The spin of six strongly repelling electrons on a seven-site cluster with 14 bonds

The seven sites have one orbital each, and the 14 bonds are 1–2–…–7, 1–7, 2–5, 2–6, 3–6, 3–7, 4–6, 4–7 and 5–7. The Hamiltonian is H = −t Σ hᵢⱼ + U Σ nᵢ↑nᵢ↓, where hᵢⱼ = Σσ (c†ᵢσ cⱼσ + h.c.) hops along a bond. Here t = 1, so energies are in units of t.

This finite Hubbard model holds six electrons, and E(S) is its lowest energy with total spin S. Which spin does the ground state have at large U, and from which U on can that be proved?

Each U that suffices for the proof is rounded up, as are bounds marked ≤. Ratios come from the printed numbers.

The one-electron levels are −4.2040, −0.7375, −0.1568, 0, 1.1537, 1.4037 and 2.5409. The fully polarized state fills the lowest six, for an energy of −2.5409 at any U. There is one hole, and the product of the matrix elements −t is negative around the loop through sites 2, 3 and 6, so Nagaoka's sign condition fails. Let T be the hopping, P project on states with no doubly occupied site, and Q = 1 − P. At U = ∞ only PTP is left.

S | multiplets in P | in Q | lowest of T | lowest of PTP
0 | 35 | 455 | −10.1966 | −3.0356
1 | 63 | 525 | −10.0398 | −3.0913
2 | 35 | 105 | −8.1486 | −3.0236
3 | 7 | 0 | −2.5409 | −2.5409

The triplet wins at U = ∞, and since that state feels no repulsion, its energy E* ≈ −3.0913 is an upper bound at every U. For another spin, let γ be the height of PTP above E*, and κ the depth of T below E*, so that Q(H − E*)Q ≥ U − κ. With B = QTP, the Schur complement shows that this spin lies above E* once U > κ + ‖B(PTP − E*)⁻¹B†‖, and more crudely once U > κ + ‖B‖²/γ. For S = 0 the crude value is about 7.1053 + 28.59/0.0557. Keeping all of QHQ gives the exact U at which the spin passes E*. Each value is rounded up and verified (0.2 s in all), and covers every larger U. S = 3 has no states in Q, and stays above E*.

S | κ | γ | ‖B‖² | U that suffices: crude | with the resolvent | with all of QHQ
0 | 7.1053 | 0.0557 | 28.59 | 521 | 411 | 403
2 | 5.0573 | 0.0677 | 17.74 | 268 | 246 | 240

So the ground state is a triplet for every U ≥ 403. The crude test asks for 1.29 times that, and the resolvent for 1.02 times. The triplet's own energy is lower at finite U, and an upper bound found at one U holds for all smaller U. Using it in place of E* extends the proof a step at a time.

from U | E(1) ≤ | first other spin to reach it | proved down to U
403 | −3.1433 | 0 | 208
208 | −3.1921 | 0 | 143
143 | −3.2379 | 0 | 111
111 | −3.2800 | 0 | 90.9
90.9 | −3.3216 | 0 | 77.5
77.5 | −3.3612 | 0 | 68
68 | −3.3986 | 0 | 60.9
60.9 | −3.4342 | 0 | 55.3

Together these prove S = 1 for all U ≥ 55.3, where we stop. Uncertified values of E(S) − E*, for the spins that depend on U, are:

U | S = 0 | S = 1 | S = 2
10 | −1.873 | −1.860 | −1.437
20 | −0.997 | −1.010 | −0.724
50 | −0.384 | −0.417 | −0.255
100 | −0.167 | −0.209 | −0.094
200 | −0.056 | −0.105 | −0.013
500 | 0.011 | −0.042 | 0.035
1000 | 0.033 | −0.021 | 0.051

Other electron numbers N < 7 go the same way.

N | E* | other S | κ | γ | ‖B‖² | U with the resolvent | with all of QHQ
2 | −6.8785 (S = 0) | 1 | −1.9370 | 1.9370 | 0.00 | 0 | 0
3 | −7.0498 (S = 1/2) | 3/2 | −1.9515 | 1.9515 | 0.00 | 0 | 0
4 | −6.3443 (S = 1) | 0 | 3.5387 | 0.2549 | 24.04 | 78.8 | 71
4 | the same | 2 | −1.2460 | 1.2460 | 0.00 | 0 | 0
5 | −5.2345 (S = 3/2) | 1/2 | 4.8053 | 0.0979 | 25.25 | 218 | 210
5 | the same | 5/2 | −1.2899 | 1.2899 | 0.00 | 0 | 0